Moment hierarchy for the spin-1 Heisenberg model on a bond-depleted square lattice, J = (1, −0.2, 0.6, 0.8)

Spins 1 sit on an infinite square lattice with 1/3 of its bonds removed. Its 2D cell has six sites (A, B1, B2, C1, C2, D), and B1(−1,0) is B1 shifted by (−1,0) cells. Each cell's eight bonds form four symmetry classes:
class 1, J₁ = 1: B1–C1, B2–C2 (making dimers)
class 2, J₂ = −0.2: A–B1(−1,0), A–B2 (making three-site paths)
class 3, J₃ = 0.6: C1–D, C2–D(0,−1) (making three-site paths)
class 4, J₄ = 0.8: A–B1, A–B2(−1,0) (making three-site paths)
H = Σ J Sᵢ·Sⱼ counts each bond once, with ħ = 1. Bound the ground-state energy per site, e.

Bounds and proved ranges are rounded outwards (lower ends down, upper ends up). Gaps and percentages come from the printed numbers.

Let c₁, c₂, c₃, c₄ be the means of ⟨S·S⟩ over each class. Then e = (1/3)c₁ − (1/15)c₂ + 0.2 c₃ + (4/15)c₄. Adding angular momenta shows −c₂ ≥ −1 on a bond, 2c₄ ≥ −3 on a two-arm star (A, B1, B2(−1,0)), c₁ + c₄ ≥ −3 on a two-arm star (B1, A, C1) and c₁ + c₃ ≥ −3 on a two-arm star (C1, B1, D). Multiplying by 1/15, 1/15, 2/15 and 0.2 and summing gives e ≥ −1.2667.

Any state bounds e from above. These repeat a unit along the given cell vectors, perhaps with commuting or disjoint gates on top, so that interval arithmetic can evaluate them on the infinite lattice.
optimized unit | repeated by | e ≤
twelve unentangled spins | (2,0) (1,−1) | −0.8666
twelve spins with 16 commuting gates exp(−iθSᶻSᶻ), one a bond, in local axes | (2,0) (1,−1) | −1.0795
one 10-site and two 7-site clusters | (4,0) (1,−1) | −1.1014
one 10-site and two 7-site clusters joined by four 3-site gates | (4,0) (1,−1) | −1.1354

The matrix ⟨P†Q⟩ over any list of operators is positive semidefinite in every state. A ground state averaged over symmetries keeps its energy, so entries can be equated under translations and 2 point operations, and many vanish or coincide by spin symmetries and time reversal. Optimizing over the remaining entries, or moments, is a semidefinite program, whose dual certificate is verified in interval arithmetic. Lists are centred on A, B1, C1 and D, with 1 included, and reach is the sum of an operator's sites' distances from the centre, in bonds. For example, with A, B2, B1 as sites 0 to 2, the matrix's real part, summed over components, includes
P \ Q | S₀ | S₁ | S₂ | iS₀×S₁ | iS₀×S₂
S₀ | 2 | c₂ | c₄ | −c₂ | −c₄
S₁ | c₂ | 2 | ⟨S₁·S₂⟩ | c₂ | 0
S₂ | c₄ | ⟨S₁·S₂⟩ | 2 | 0 | c₄
iS₀×S₁ | −c₂ | c₂ | 0 | 4 − c₂ − ⟨(S₀·S₁)²⟩ | 2⟨S₁·S₂⟩ − Re⟨(S₀·S₁)(S₀·S₂)⟩
iS₀×S₂ | −c₄ | 0 | c₄ | 2⟨S₁·S₂⟩ − Re⟨(S₀·S₁)(S₀·S₂)⟩ | 4 − c₄ − ⟨(S₀·S₂)²⟩

rung | operators added (how many at each centre) | moments | e ≥ | relative gap to −1.1354 | uncertified c₁, c₂, c₃, c₄ | seconds
1 | Sᵢ to reach 1 (5+4+3+3) | 13 | −1.7334 | 53% | −2.00, 2.00, −2.00, −2.00 | <0.1
2 | Sᵢ to reach 4 (29+28+21+19) | 164 | −1.7334 | 53% | −2.00, 2.00, −2.00, −2.00 | <0.1
3 | Sᵢ·Sⱼ on bonds to reach 5 (20+20+12+8) | 279 | −1.7334 | 53% | −2.00, 2.00, −2.00, −2.00 | <0.1
4 | Sᵢ×Sⱼ on bonds to reach 5 (20+20+12+8) | 480 | −1.1931 | 5.1% | −1.52, 0.65, −1.40, −1.36 | 0.1
5 | rank-2 SᵢSⱼ on bonds to reach 5 (20+20+12+8) | 480 | −1.1931 | 5.1% | −1.52, 0.65, −1.40, −1.36 | 0.2
6 | products of spins two steps apart to reach 2 (36+27+12+9) | 978 | −1.1824 | 4.1% | −1.51, 0.58, −1.39, −1.36 | 0.6
7 | three-spin products to reach 2 (24+12+4+4) | 1285 | −1.1780 | 3.8% | −1.50, 0.58, −1.39, −1.36 | 0.9
8 | Sᵢ to reach 6 (57+57+51+49); Sᵢ×Sⱼ on bonds to reach 9 (44+45+38+38); three-spin products to reach 5 (80+68+20+12) | 4421 | −1.1694 | 3.0% | −1.50, 0.57, −1.36, −1.34 | 23
Rank 2 is the symmetric traceless part of the tensor product, and pairs two steps apart get all three products. Three-spin products live on connected triples, as Sᵢ(Sⱼ·Sₖ) and Sᵢ·(Sⱼ×Sₖ). The levels of a bond require −c₂ ≥ −1, but rungs 1, 2 and 3 have −2.00, −2.00 and −2.00. Rung 4 has −0.65.

Starting from rung 7's −1.1780, each group of operators is either dropped or extended by one shell, and the extensions' gains were used to choose rung 8:
operators | e ≥ if dropped | next reach (how many) | moments | e ≥ if extended
Sᵢ | −1.2167 | 5 (41+41+35+33) | 1662 | −1.1765
Sᵢ·Sⱼ on bonds | −1.1861 | 7 (32+30+23+20) | 1482 | −1.1778
Sᵢ×Sⱼ on bonds | −1.2135 | 7 (32+30+23+20) | 1679 | −1.1746
rank-2 SᵢSⱼ on bonds | −1.1780 | 7 (32+30+23+20) | 1876 | −1.1780
products of spins two steps apart | −1.1851 | 4 (84+72+33+21) | 1921 | −1.1768
three-spin products | −1.1824 | 3 (56+40+16+12) | 1824 | −1.1747
Dropping Sᵢ costs most, 0.0387 or 91% of that rung's gap.

Rung 8 raises the −1.2667 worked out above to −1.1694, with a separate certificate that isn't printed. So −1.1694 ≤ e ≤ −1.1354, which is 0.2688 to 0.3028 below the unentangled state's −0.8666. Quantum Monte Carlo on 1056 sites at temperature 1/20 gives an uncertified −1.1459 ± 0.0003, 69% of the way from the lower bound to the upper. Minimizing and maximizing a mean under rung 7 and e ≤ −1.1354 bounds it too.
symmetry-averaged mean | rung 8, uncertified | best trial state | proved range
c₁ | −1.502 | −1.479 | −1.724 to −1.217
c₂ | 0.566 | 0.551 | −0.236 to 0.926
c₃ | −1.365 | −1.290 | not run
c₄ | −1.343 | −1.304 | −1.488 to −1.063
S·S on A–C1 (2 steps) | 0.846 | not run | 0.481 to 0.985
S·S on A–A(1,0) (2 steps) | −0.650 | not run | −1.250 to 0.386
S·S on A–D (3 steps) | −0.815 | not run | −1.330 to −0.067
S·S on A–B1(1,0) (3 steps) | 0.528 | not run | not run
S·S on A–C1(1,0) (4 steps) | −0.504 | not run | not run

At other values of the spin S, rung 7 and a state with commuting gates, its repeating unit and angles chosen afresh for each row, give these bounds, beside the rung's uncertified means, all divided by S²:
S | e/S² ≥ | e/S² ≤ | relative gap | c₁ | c₂ | c₃ | c₄ | S·S on A–C1
1/2 | −1.5031 | −1.3548 | 11% | −2.05 | 0.51 | −1.68 | −1.68 | 0.87
3/2 | −1.0646 | −1.0031 | 6.1% | −1.33 | 0.71 | −1.25 | −1.22 | 0.90
2 | −1.0111 | −0.9670 | 4.6% | −1.24 | 0.79 | −1.18 | −1.16 | 0.92
5/2 | −0.9802 | −0.9460 | 3.6% | −1.19 | 0.83 | −1.14 | −1.12 | 0.94
3 | −0.9601 | −0.9322 | 3.0% | −1.16 | 0.86 | −1.12 | −1.10 | 0.95